A Delsarte–Yudin test of the axes through an eigenspace embedding of the affine polar graph VO⁻(6, 2) as a ground state of exp(−2r)/r on ℝP³⁵

N = 64 undirected axes in ℝ³⁶ act as classical particles. Two at an angle θ have the distance r = sin θ. The energy E sums exp(−2r)/r over all 2016 pairs, and E₀ is its minimum. The candidate is the axes through the vertices of the affine polar graph VO⁻(6, 2), which is distance-regular with intersection array {27, 16; 1, 12}, projected on the eigenspace 3 of its adjacency matrix and normalized.

Bounds are rounded outwards (lower ones down, upper ones up).

A vertex has 27, 36 others at graph distances 1, 2. The eigenvalue equation for the inner products t_i at distance i reads 27t₁ = 3, 1 + 10t₁ + 16t₂ = 3t₁, so they are 1/9, −1/9. Their squares sum to 16/9 over all vertices, which confirms the dimension 64/(16/9) = 36. For axes these inner products are squared.

Write exp(−2r)/r as f(t), with t = cos²θ. The zonal polynomials of ℝP³⁵ are P₁ = (36t − 1)/35, P₂ = (1520t² − 228t + 3)/1295, P₃ = (4928t³ − 1680t² + 120t − 1)/3367, … Decimals are calculated from unrounded values, and then rounded.
t | partners n | f | P₁ | P₂ | P₃
1/81 | 63 | 0.13787542 | −1/63 | 547/1699299 | 3371/48361131
So E/N = ½ Σ n f = 4.343076. The candidate's structure factors S_k = 1 + Σ n P_k are S₁ = 0, S₂ = 27520/26973, S₃ = 771008/767637, so it's a 1-design. Any configuration's S_k are sums of squares, and for h = Σ c_k P_k,
2E/N = 64c₀ − h(1) + Σ n (f − h) + Σ_(k≥1) c_k S_k.
A bound needs h ≤ f and c₁, c₂, … ≥ 0.

Equality needs h to touch f at the candidate's value of t, tangentially. That takes degree 1, which the design's strength covers. At t = 1/81, f = 0.13787542 and f′ = 0.2085339, so the tangent is h = 0.14109354 + 0.2027413 P₁. The slack f − h = (t − 1/81)² f⁽²⁾(ξ)/2 is nonnegative, like every derivative of f.

Hence E₀/N ≥ (64c₀ − h(1))/2 ≈ (64 × 0.14109354 − 0.34383484)/2. Both slack sums vanish exactly on the candidate, so it is a ground state, and 4.343075 ≤ E₀/N ≤ 4.343076. Newton's products have no negative coefficient on P₁, P₂, …, so the proof works for every f with nonnegative derivatives: the candidate is universally optimal in Cohn and Kumar's sense.